Cutting [30]annulene into fragments: lower bounds in the extended Hubbard model

The molecule is C₃₀H₃₀, with the SMILES C1=CC=CC=CC=CC=CC=CC=CC=CC=CC=CC=CC=CC=CC=CC=C1. Its 30 carbons, numbered in that order, have one π orbital each, and the 30 bonds are 1–2–…–30 and 1–30. The Hamiltonian is H = −t Σ hᵢⱼ + U Σ nᵢ↑nᵢ↓ + V Σ (nᵢ − 1)(nⱼ − 1), where hᵢⱼ = Σσ (c†ᵢσ cⱼσ + h.c.) hops along a bond. Here t = 1, U = 6 and V = 1 on the bonds, so energies are in units of t.

We bound E₀, the lowest energy of this finite lattice model with 30 π electrons, using interacting pieces of at most four atoms.

Bounds are rounded outwards (lower ones down, upper ones up). Gaps and percentages come from the printed numbers.

From above, the best determinant found, which breaks spin symmetry with |n↑ − n↓| up to 0.85, gives −11.444 and a matrix-product state of bond dimension 300 gives E₀ ≤ −14.432, with a hopping energy of −25.5. For a lower bound, put xᵢ = nᵢ − 1 and qᵢ = xᵢ²/2. Since Σxᵢ = 0, the on-site terms equal 6Σqᵢ. If H is cut into pieces, E₀ is at least the sum of their lowest eigenvalues, each taken over all electron numbers N and spins S (Anderson's bound).

Start with the bonds. Each term is shared equally among those of the 30 pieces that contain it. Like pieces share a row.

piece | how many | N, S | energy ≥
−h₁₂ + 3(q₁ + q₂) + x₁x₂ | 30 | 2, 0 | −1.2361

So E₀ ≥ −30×1.2361 = −37.0830.

The next table tunes the shares, then adds a free-electron piece that spans the whole graph (its minimum is −Σ|one-electron levels|), and then lets overlapping pieces trade terms Sᵢ·Sⱼ, xᵢxⱼ and longer hops that cancel in the sum.

pieces | how many | atoms in each | equal | tuned | free piece | trades | gap/hopping energy | seconds
bonds | 30 | 2 | −37.09 | −37.09 | −31.38 | −31.38 | 66% | 0.1
stars (an atom and its neighbours) | 30 | 3 | −21.97 | −18.55 | −18.55 | −18.55 | 16% | 0.3
connected sets of four | 30 | 4 | −21.14 | −17.12 | −17.12 | −16.66 | 8.7% | 0.7

For the connected sets of four, the three steps remove 60%, 0% and 7% of the equal shares' gap.

Here is a whole certificate on the connected sets of four, with the shares from the column “trades” rounded. Copies are images under the symmetries of H. A piece's slack is its mean in the symmetry-averaged trial state less its bound.

piece | copies | N, S | energy ≥ | slack
−0.3(h₁₂ + h₃₄) − 0.05h₁₄ − 0.35h₂₃ − 0.05(q₁ + q₄) + 3.05(q₂ + q₃) − 0.05(x₁x₂ + x₃x₄) + 1.1x₂x₃ − 0.05(S₁·S₂ + S₃·S₄) + 0.1S₂·S₃ | 30 | 4, 0 | −0.474 | 0.041
−0.05(h₁₂ + h₁,₃₀ + h₂₃ + h₃₄ + h₄₅ + h₅₆ + h₆₇ + h₇₈ + h₈₉ + h₉,₁₀ + h₁₀,₁₁ + h₁₁,₁₂ + h₁₂,₁₃ + h₁₃,₁₄ + h₁₄,₁₅ + h₁₅,₁₆ + h₁₆,₁₇ + h₁₇,₁₈ + h₁₈,₁₉ + h₁₉,₂₀ + h₂₀,₂₁ + h₂₁,₂₂ + h₂₂,₂₃ + h₂₃,₂₄ + h₂₄,₂₅ + h₂₅,₂₆ + h₂₆,₂₇ + h₂₇,₂₈ + h₂₈,₂₉ + h₂₉,₃₀) + 0.05(h₁₄ + h₁,₂₈ + h₂₅ + h₂,₂₉ + h₃₆ + h₃,₃₀ + h₄₇ + h₅₈ + h₆₉ + h₇,₁₀ + h₈,₁₁ + h₉,₁₂ + h₁₀,₁₃ + h₁₁,₁₄ + h₁₂,₁₅ + h₁₃,₁₆ + h₁₄,₁₇ + h₁₅,₁₈ + h₁₆,₁₉ + h₁₇,₂₀ + h₁₈,₂₁ + h₁₉,₂₂ + h₂₀,₂₃ + h₂₁,₂₄ + h₂₂,₂₅ + h₂₃,₂₆ + h₂₄,₂₇ + h₂₅,₂₈ + h₂₆,₂₉ + h₂₇,₃₀) | 1 | free | −2.561 | 1.114

So E₀ ≥ −30×0.474 − 2.561 = −16.781. The slacks of all copies add up to 2.344, which is this certificate's gap up to rounding, and 52% of that lies in the piece on {1, 2, 3, 4} and its images. The best entry in the table of all the cuts gives −16.66 ≤ E₀ ≤ −14.432.